Three-spin clusters in a Heisenberg magnet on a tree of nine sites

Site i has spin sᵢ and spin vector Sᵢ (ħ = 1). Enclose the lowest eigenvalue E₀ of
  (a) H = 3S₁·S₂ + 3S₂·S₃ + 4S₃·S₄ + 3S₄·S₅ + 2S₅·S₆ + 2S₅·S₇ + 3S₆·S₈ + 3S₇·S₉, with all spins 1/2
  (b) H = 6S₁·S₂ + 4S₂·S₃ + 6S₃·S₄ + 6S₄·S₅ + 4S₅·S₆ + 4S₅·S₇ + 5S₆·S₈ + 5S₇·S₉, with all spins 1/2
  (c) H = S₁·S₂ + 4S₂·S₃ + 2S₃·S₄ + 4S₄·S₅ + S₅·S₆ + S₅·S₇ + 2S₆·S₈ + 2S₇·S₉, with all spins 1/2

Bounds are rounded outwards (lower ones down, upper ones up). Percentages come from the rounded numbers as printed.

(a) Giving each term its own lowest eigenvalue, E₀ ≥ −69/4. On the doublets of three spins ½, the swaps 2Sᵢ·Sⱼ + ½ act as reflections in mirrors 60° apart. So a cluster with couplings u, v, w has the levels −(u + v + w)/4 ± R/2, with R² = u² + v² + w² − uv − uw − vw, and a quartet at (u + v + w)/4. Split H into these parts:
  3S₁·S₂ + 3S₂·S₃ has R² = 9 + 9 − 9 = 9, minimum −3
  4S₃·S₄ + 3S₄·S₅ has R² = 16 + 9 − 12 = 13, minimum −7/4 − √13/2
  2S₅·S₆ + 3S₆·S₈ has R² = 4 + 9 − 6 = 7, minimum −5/4 − √7/2
  2S₅·S₇ + 3S₇·S₉ has R² = 7, minimum −5/4 − √7/2
So E₀ ≥ −29/4 − √7 − √13/2 ≥ −11.6986.

For an upper bound, take −2a + 3b + 2c − 2d, where a = (1,2)(3,4)(5,6)(7,9), b = (1,2)(3,4)(6,8)(7,9), c = (2,3)(4,5)(6,8)(7,9), d = (1,2)(4,5)(6,8)(7,9) are products of singlets (↑↓ − ↓↑)/√2, with the free spin up. Between two of them, Sᵢ·Sⱼ is −3/4 or 3/4 times the overlap if their bonds link i to j in an odd or even number of steps, and otherwise 0. So
  ⟨a|H|a⟩ = (3/4)(−3 − 4 − 2 − 3) = −9
  ⟨a|b⟩ = −1/2, ⟨a|H|b⟩ = (−3/8)(−3 − 4 − 2 − 3 − 3) = 45/8
  ⟨a|c⟩ = −1/8, ⟨a|H|c⟩ = (−3/32)(−3 − 3 − 4 − 3 − 2 − 3 − 3) = 63/32
  ⟨a|d⟩ = 1/4, ⟨a|H|d⟩ = (3/16)(−3 − 4 − 3 − 2 − 3 − 3) = −27/8
  ⟨b|H|b⟩ = (3/4)(−3 − 4 − 3 − 3) = −39/4
  ⟨b|c⟩ = 1/4, ⟨b|H|c⟩ = (3/16)(−3 − 3 − 4 − 3 − 3 − 3) = −57/16
  ⟨b|d⟩ = −1/2, ⟨b|H|d⟩ = (−3/8)(−3 − 4 − 3 − 3 − 3) = 6
  ⟨c|H|c⟩ = (3/4)(−3 − 3 − 3 − 3) = −9
  ⟨c|d⟩ = −1/2, ⟨c|H|d⟩ = (−3/8)(−3 − 3 − 3 − 3 − 3) = 45/8
  ⟨d|H|d⟩ = (3/4)(−3 − 3 − 3 − 3) = −9
and ⟨H⟩ = [4·(−9) − 12·(45/8) − 8·(63/32) + 8·(−27/8) + 9·(−39/4) + 12·(−57/16) − 12·6 + 4·(−9) − 8·(45/8) + 4·(−9)]/[4 − 12·(−1/2) − 8·(−1/8) + 8·(1/4) + 9 + 12·(1/4) − 12·(−1/2) + 4 − 8·(−1/2) + 4] = −1863/172 ≤ −10.8313.

Hence −11.6986 ≤ E₀ ≤ −10.8313, a gap of 8.0% of the trial energy's depth below the spectrum's mean (at 0). Numerically (uncertified) E₀ ≈ −11.1662, so the lower bound has 61% of the slack.

(b) Term by term, E₀ ≥ −30. Split H into these parts:
  6S₁·S₂ + 4S₂·S₃ has R² = 36 + 16 − 24 = 28, minimum −5/2 − √7
  6S₃·S₄ + 6S₄·S₅ has R² = 36 + 36 − 36 = 36, minimum −6
  4S₅·S₆ + 5S₆·S₈ has R² = 16 + 25 − 20 = 21, minimum −9/4 − √21/2
  4S₅·S₇ + 5S₇·S₉ has R² = 21, minimum −9/4 − √21/2
So E₀ ≥ −13 − √7 − √21 ≥ −20.2284.

For an upper bound, take 2a + 3b + 2c − 2d, where a = (1,2)(3,4)(5,6)(7,9), b = (1,2)(4,5)(6,8)(7,9), c = (1,2)(3,4)(5,7)(6,8), d = (1,2)(3,4)(6,8)(7,9). So
  ⟨a|H|a⟩ = (3/4)(−6 − 6 − 4 − 5) = −63/4
  ⟨a|b⟩ = 1/4, ⟨a|H|b⟩ = (3/16)(−6 − 6 − 6 − 4 − 5 − 5) = −6
  ⟨a|c⟩ = 1/4, ⟨a|H|c⟩ = (3/16)(−6 − 6 − 4 − 4 − 5 − 5) = −45/8
  ⟨a|d⟩ = −1/2, ⟨a|H|d⟩ = (−3/8)(−6 − 6 − 4 − 5 − 5) = 39/4
  ⟨b|H|b⟩ = (3/4)(−6 − 6 − 5 − 5) = −33/2
  ⟨b|c⟩ = 1/4, ⟨b|H|c⟩ = (3/16)(−6 − 6 − 6 − 4 − 5 − 5) = −6
  ⟨b|d⟩ = −1/2, ⟨b|H|d⟩ = (−3/8)(−6 − 6 − 6 − 5 − 5) = 21/2
  ⟨c|H|c⟩ = (3/4)(−6 − 6 − 4 − 5) = −63/4
  ⟨c|d⟩ = −1/2, ⟨c|H|d⟩ = (−3/8)(−6 − 6 − 4 − 5 − 5) = 39/4
  ⟨d|H|d⟩ = (3/4)(−6 − 6 − 5 − 5) = −33/2
and ⟨H⟩ = [4·(−63/4) + 12·(−6) + 8·(−45/8) − 8·(39/4) + 9·(−33/2) + 12·(−6) − 12·(21/2) + 4·(−63/4) − 8·(39/4) + 4·(−33/2)]/[4 + 12·(1/4) + 8·(1/4) − 8·(−1/2) + 9 + 12·(1/4) − 12·(−1/2) + 4 − 8·(−1/2) + 4] = −1623/86 ≤ −18.8720.

Hence −20.2284 ≤ E₀ ≤ −18.8720, a gap of 7.2% of the trial energy's depth below the spectrum's mean (at 0). Numerically E₀ ≈ −19.3928, so the lower bound has 62% of the slack.

(c) Term by term, E₀ ≥ −51/4. Split H into these parts:
  S₁·S₂ + 3S₂·S₃ has R² = 1 + 9 − 3 = 7, minimum −1 − √7/2
  S₂·S₃ + (1/2)S₃·S₄ has R² = 1 + 1/4 − 1/2 = 3/4, minimum −3/8 − √3/4
  (3/2)S₃·S₄ + 4S₄·S₅ has R² = 9/4 + 16 − 6 = 49/4, minimum −25/8
  S₅·S₆ + 2S₆·S₈ has R² = 1 + 4 − 2 = 3, minimum −3/4 − √3/2
  S₅·S₇ + 2S₇·S₉ has R² = 3, minimum −3/4 − √3/2
The shared terms add up: 3 + 1 = 4 for S₂·S₃; 1/2 + 3/2 = 2 for S₃·S₄. So E₀ ≥ −6 − 5√3/4 − √7/2 ≥ −9.4880.

For an upper bound, take 5a − b, where a = (2,3)(4,5)(6,8)(7,9), b = (2,5)(3,4)(6,8)(7,9). So
  ⟨a|H|a⟩ = (3/4)(−4 − 4 − 2 − 2) = −9
  ⟨a|b⟩ = −1/2, ⟨a|H|b⟩ = (−3/8)(−4 − 2 − 4 − 2 − 2) = 21/4
  ⟨b|H|b⟩ = (3/4)(−2 − 2 − 2) = −9/2
and ⟨H⟩ = [25·(−9) − 10·(21/4) − 9/2]/[25 − 10·(−1/2) + 1] = −282/31 ≤ −9.0967.

Hence −9.4880 ≤ E₀ ≤ −9.0967, a gap of 4.3% of the trial energy's depth below the spectrum's mean (at 0). Numerically E₀ ≈ −9.2312, so the lower bound has 66% of the slack.